Density-matrix bounds for dimethylberyllium (CH₃BeCH₃) as the Be–C1 bond stretches, (4e, 6o)

The model geometry is D3d, with these bond lengths in Å: each Be–C 1.72; C1–H1, C1–H2, C1–H3, C2–H4, C2–H5, C2–H6 1.09. Angles: C1–Be–C2 180°, H1–C1–Be 114°. Dihedrals: H1–C1–C2–H4 60°, H3–C1–C2–H4 180°. From there Be–C1 is set to r = 1.5, 1.72, 2.1, 2.5, 2.9, 3.4 and 4.3 Å, the pieces moving rigidly. At each point H is the Coulomb Hamiltonian of 4 electrons in the 6 natural orbitals of a ¹A′ CASSCF/cc-pVDZ solution, with 9 inner orbitals (7 a′, 2 a″) kept full. This finite model is defined by its integrals in double precision, and its lower bounds say nothing about the continuum.

Orbitals at 1.72 Å (Cs labels; main atomic weights; outer means beyond the valence shells):
1 (a′): σ(Be–C1); C1 2p 54%, Be 2s 22%
2 (a′): σ(Be–C2); C2 2p 58%, C2 2s 18%
3 (a′): σ*(Be–C); Be 2s 58%, C1 2p 11%
4 (a′): σ*(Be–C); Be 2p 74%, non-valence 15%
5 (a′), 6 (a″): partly outer

E(r) is H's lowest singlet eigenvalue, in millihartree (mEh) from −93.874 hartree. The correlation energy will mean its depth below the restricted Hartree–Fock solution of H that is reached from Φ, the closed-shell determinant of these orbitals with most weight in that state. How do the lower bounds hold up along this path, and do MP2 or coupled cluster fall below them?

Energy bounds are rounded outwards (lower ones down, upper ones up), and MP2, CCSD and CCSD(T) energies towards E. The bounds' gaps, and the percentages that follow, come from the printed numbers, and are rounded up where marked ≤.

⟨H⟩ is linear in the one- and two-electron density matrices (the moments), so its minimum under conditions that every state obeys is a lower bound, here certified in interval arithmetic. The minimizing moments are called the optimum. With annihilators a, occupations n = a†a and their total N, ⟨B†B⟩ ≥ 0 for any linear combination B of monomials aa (D), a†a† (Q) or a†a (G). For aaa (T1) or a†aa (T2), the three-electron terms cancel in ⟨B†B + BB†⟩ ≥ 0. The moments are spin-invariant, and obey the sum rules ⟨X(N − 4)⟩ = ⟨XS_z⟩ = 0 for X = 1 or a†a.

Full CI gives the trial state Ψ (¹A′), which is numerically exact, so the gaps below are the lower bounds' own slack.
r | natural occupations | weight of Φ | correlation energy | E ≤
1.5 Å | 1.99 1.97 0.02 0.01 0.01 0.01 | 0.98 | 30.4 | −15.339
1.72 Å | 1.99 1.97 0.02 0.01 0.01 0.01 | 0.98 | 33.0 | −33.502
2.1 Å | 1.97 1.96 0.04 0.01 0.01 0.01 | 0.97 | 39.7 | −8.505
2.5 Å | 1.97 1.91 0.09 0.01 0.01 0.01 | 0.94 | 50.1 | 31.900
2.9 Å | 1.97 1.81 0.19 0.01 0.01 0.01 | 0.89 | 65.3 | 65.041
3.4 Å | 1.97 1.61 0.39 0.01 0.01 0.01 | 0.79 | 92.2 | 90.542
4.3 Å | 1.97 1.25 0.75 0.01 0.01 0.01 | 0.62 | 148 | 105.249

Lower bounds, with each gap as a share of the correlation energy:
r | DQ | DQG | DQG+T1 | DQG+T1+T2
1.5 Å | −23.29 (26%) | −15.454 (0.38%) | −15.362 (0.076%) | −15.340 (≤ 0.0033%)
1.72 Å | −44.44 (33%) | −33.665 (0.49%) | −33.538 (0.11%) | −33.503 (≤ 0.0031%)
2.1 Å | −22.28 (35%) | −8.760 (0.64%) | −8.571 (0.17%) | −8.507 (≤ 0.0051%)
2.5 Å | 18.81 (26%) | 31.534 (0.73%) | 31.810 (0.18%) | 31.899 (≤ 0.0020%)
2.9 Å | 52.42 (19%) | 64.558 (0.74%) | 64.932 (0.17%) | 65.040 (≤ 0.0016%)
3.4 Å | 77.85 (14%) | 89.969 (0.62%) | 90.416 (0.14%) | 90.541 (≤ 0.0011%)
4.3 Å | 91.87 (9.0%) | 104.752 (0.34%) | 105.097 (0.10%) | 105.248 (≤ 0.00068%)
mean seconds | 0.1 | 0.2 | 0.3 | 1.4

Next is the DQG optimum, uncertified. An eigenvalue is the least value of a condition's mean square over B with coefficients of norm 1 (– if above −10⁻⁵).
r | DQG gap | largest difference from Ψ's occupations | T1 eigenvalue | T2 eigenvalue | gap closed by T1
1.5 Å | 0.115 | 0.0002 | −0.00021 | −0.00052 | 80%
1.72 Å | 0.163 | 0.0003 | −0.00034 | −0.00080 | 78%
2.1 Å | 0.255 | 0.0007 | −0.00068 | −0.0015 | 74%
2.5 Å | 0.366 | 0.0009 | −0.0011 | −0.0022 | 75%
2.9 Å | 0.483 | 0.0014 | −0.0013 | −0.0029 | 77%
3.4 Å | 0.573 | 0.0008 | −0.0013 | −0.0035 | 78%
4.3 Å | 0.497 | 0.0024 | −0.0011 | −0.0043 | 69%

At 1.72 Å, Ψ has the leading weights |220000⟩ 0.979, |022000⟩ 0.0035, |201100⟩ 0.0029 (digits are occupations of that point's natural orbitals, in order). The DQG optimum violates T2, for example on orbitals 3, 4 [σ*(Be–C)]. For B = a†₃↓a₄↑a₃↑ (braces are anticommutators), {B†, B} = n₃↑(1−n₃↓)n₄↑ + (1−n₃↑)n₃↓(1−n₄↑) = n₃↓ − n₃↑n₃↓ + n₃↑n₄↑ − n₃↓n₄↑ has the mean 0.00004 in Ψ, but −0.00010 in that optimum. Alone, this inequality gives E ≥ −33.655, closing 6.1% of the gap.

That optimum also violates T1, for example on orbitals 1 [σ(Be–C1)], 2 [σ(Be–C2)] and 3, 4 [σ*(Be–C)]. Take B₁ = a₄↓a₂↑a₁↑ and B₂ = a₃↓a₂↑a₁↑.
rounded mean of | Ψ | DQG
{B₁†, B₁} = n₁↑n₂↑n₄↓ + (1−n₁↑)(1−n₂↑)(1−n₄↓) = 1 − n₁↑ − n₂↑ − n₄↓ + n₁↑n₂↑ + n₁↑n₄↓ + n₂↑n₄↓ | 0.000070 | 0.000881
{B₂†, B₂} = n₁↑n₂↑n₃↓ + (1−n₁↑)(1−n₂↑)(1−n₃↓) | 0.000050 | 0.000112
{B₁†, B₂} = [n₁↑n₂↑ − (1−n₁↑)(1−n₂↑)]a†₄↓a₃↓ = −(1 − n₁↑ − n₂↑)a†₄↓a₃↓ | −0.000021 | −0.000370
In the last column the cross term's size exceeds the Cauchy–Schwarz limit √(0.000881×0.000112) = 0.000314. For B = B₁ + 2B₂, ⟨B†B + BB†⟩ = 0.000881 + 4×0.000112 − 4×0.000370 = −0.000151, against 0.000186 in Ψ. Alone, this 2×2 block gives E ≥ −33.663, closing 1.2% of the gap.

At 3.4 Å, where the DQG gap is largest in mEh, Ψ has the leading weights |220000⟩ 0.794, |202000⟩ 0.193, |020200⟩ 0.0044. The DQG optimum violates T2, for example on orbitals 1 [σ(Be–C2)], 2 [σ(Be–C1)], 3 [σ*(Be–C1)] and 4 [σ*(Be–C2)]. Take B₁ = a†₄↓a₃↑a₁↑ and B₂ = a†₁↓a₂↑a₁↑.
rounded mean of | Ψ | DQG
{B₁†, B₁} = n₁↑n₃↑(1−n₄↓) + (1−n₁↑)(1−n₃↑)n₄↓ = n₄↓ + n₁↑n₃↑ − n₁↑n₄↓ − n₃↑n₄↓ | 0.1971 | 0.1963
{B₂†, B₂} = n₁↑(1−n₁↓)n₂↑ + (1−n₁↑)n₁↓(1−n₂↑) | 0.0002 | 0.0000
{B₁†, B₂} = [n₁↑ + (1−n₁↑)]a†₁↓a†₃↑a₄↓a₂↑ = a†₁↓a†₃↑a₄↓a₂↑ | 0.0045 | 0.0093
In the last column B₂ has a mean square of about zero, which by Cauchy–Schwarz leaves no room for such a cross term. For B = B₁ − 13B₂, ⟨B†B + BB†⟩ = 0.1963 + 169×0.0000 − 26×0.0093 = −0.0455, against 0.1139 in Ψ. Alone, this 2×2 block gives E ≥ 90.043, closing 13% of the gap.

That optimum also violates T1, for example on orbitals 1 [σ(Be–C2)], 2 [σ(Be–C1)], 3 [σ*(Be–C1)] and 4 [σ*(Be–C2)]. Take B₁ = a₄↑a₂↓a₂↑ and B₂ = a₃↓a₂↑a₁↑.
rounded mean of | Ψ | DQG
{B₁†, B₁} = n₂↑n₂↓n₄↑ + (1−n₂↑)(1−n₂↓)(1−n₄↑) = 1 − n₂↑ − n₂↓ − n₄↑ + n₂↑n₂↓ + n₂↑n₄↑ + n₂↓n₄↑ | 0.19865 | 0.19921
{B₂†, B₂} = n₁↑n₂↑n₃↓ + (1−n₁↑)(1−n₂↑)(1−n₃↓) | 0.00021 | 0.00022
{B₁†, B₂} = −[n₂↑ + (1−n₂↑)]a†₂↓a†₄↑a₃↓a₁↑ = −a†₂↓a†₄↑a₃↓a₁↑ | −0.00447 | −0.00934
In the last column the cross term's size exceeds the Cauchy–Schwarz limit √(0.19921×0.00022) = 0.00662. For B = B₁ + 15B₂, ⟨B†B + BB†⟩ = 0.19921 + 225×0.00022 − 30×0.00934 = −0.03149, against 0.11180 in Ψ. Alone, this 2×2 block gives E ≥ 89.977, closing 1.4% of the gap.

At 4.3 Å, Ψ has the leading weights |220000⟩ 0.617, |202000⟩ 0.369, |020200⟩ 0.0034. The DQG optimum violates T1, for example on orbitals 1 [σ(Be–C2)], 2 [σ(Be–C1)], 3 [σ*(Be–C1)] and 4 [σ*(Be–C2)]. Take B₁ = a₄↑a₂↓a₂↑, B₂ = a₃↑a₂↑a₁↓ and B₃ = a₃↓a₂↑a₁↑.
rounded mean of | Ψ | DQG
{B₁†, B₁} = n₂↑n₂↓n₄↑ + (1−n₂↑)(1−n₂↓)(1−n₄↑) = 1 − n₂↑ − n₂↓ − n₄↑ + n₂↑n₂↓ + n₂↑n₄↑ + n₂↓n₄↑ | 0.37542 | 0.37562
{B₂†, B₂} = n₁↓n₂↑n₃↑ + (1−n₁↓)(1−n₂↑)(1−n₃↑) | 0.00060 | 0.00060
{B₃†, B₃} = n₁↑n₂↑n₃↓ + (1−n₁↑)(1−n₂↑)(1−n₃↓) | 0.00023 | 0.00033
{B₁†, B₂} = −[n₂↑ + (1−n₂↑)]a†₂↓a†₄↑a₃↑a₁↓ = −a†₂↓a†₄↑a₃↑a₁↓ | −0.00860 | −0.01467
{B₁†, B₃} = −[n₂↑ + (1−n₂↑)]a†₂↓a†₄↑a₃↓a₁↑ = −a†₂↓a†₄↑a₃↓a₁↑ | 0.00523 | 0.01144
{B₂†, B₃} = [n₂↑ + (1−n₂↑)]a†₁↓a†₃↑a₃↓a₁↑ = a†₁↓a†₃↑a₃↓a₁↑ | −0.00031 | −0.00013
For B = B₁ + 11B₂ − 12B₃, the last column gives ⟨B†B + BB†⟩ = 0.37562 + 121×0.00060 + 144×0.00033 − 22×0.01467 − 24×0.01144 + 264×0.00013 = −0.06724, against 0.24826 in Ψ. Alone, this 3×3 block, the better of two tried, gives E ≥ 104.762, closing 2.0% of the gap.

MP2, CCSD (iterated from the CISD amplitudes) and CCSD(T) are floating-point values for the same H, on the restricted Hartree–Fock solution that Φ relaxes to. A value below a lower bound is marked with the first rung that shows it. Unmarked values lie above E.
r | HOMO–LUMO gap (hartree) | MP2 | CCSD | CCSD(T)
1.5 Å | 1.07 | −6.1 | −15.325 | −15.335
1.72 Å | 1.01 | −23.1 | −33.484 | −33.496
2.1 Å | 0.79 | 5.4 | −8.468 | −8.493
2.5 Å | 0.58 | 51.9 | 31.986 | 31.929
2.9 Å | 0.43 | 94.3 | 65.227 | 65.097
3.4 Å | 0.32 | 135.4 | 90.93 | 90.614
4.3 Å | 0.20 | 171.9 | 106.01 | 105.130 < DQG+T1+T2
CCSD(T) is below this H's exact energy at 4.3 Å, by at least 105.248 − 105.130 = 0.118 mEh (0.080% of the correlation energy).

One point's lower bound and another's upper bound enclose E(4.3 Å) − E(1.72 Å), which the trial energies put at 138.751.
conditions | at least | at most | width over that
DQG | 104.752 − (−33.502) = 138.254 | 105.249 − (−33.665) = 138.914 | 0.48%
DQG+T1 | 105.097 − (−33.502) = 138.599 | 105.249 − (−33.538) = 138.787 | 0.14%
DQG+T1+T2 | 105.248 − (−33.502) = 138.75 | 105.249 − (−33.503) = 138.752 | 0.0014%
DQ proves that 1.72 Å is the lowest of these points in this orbital space.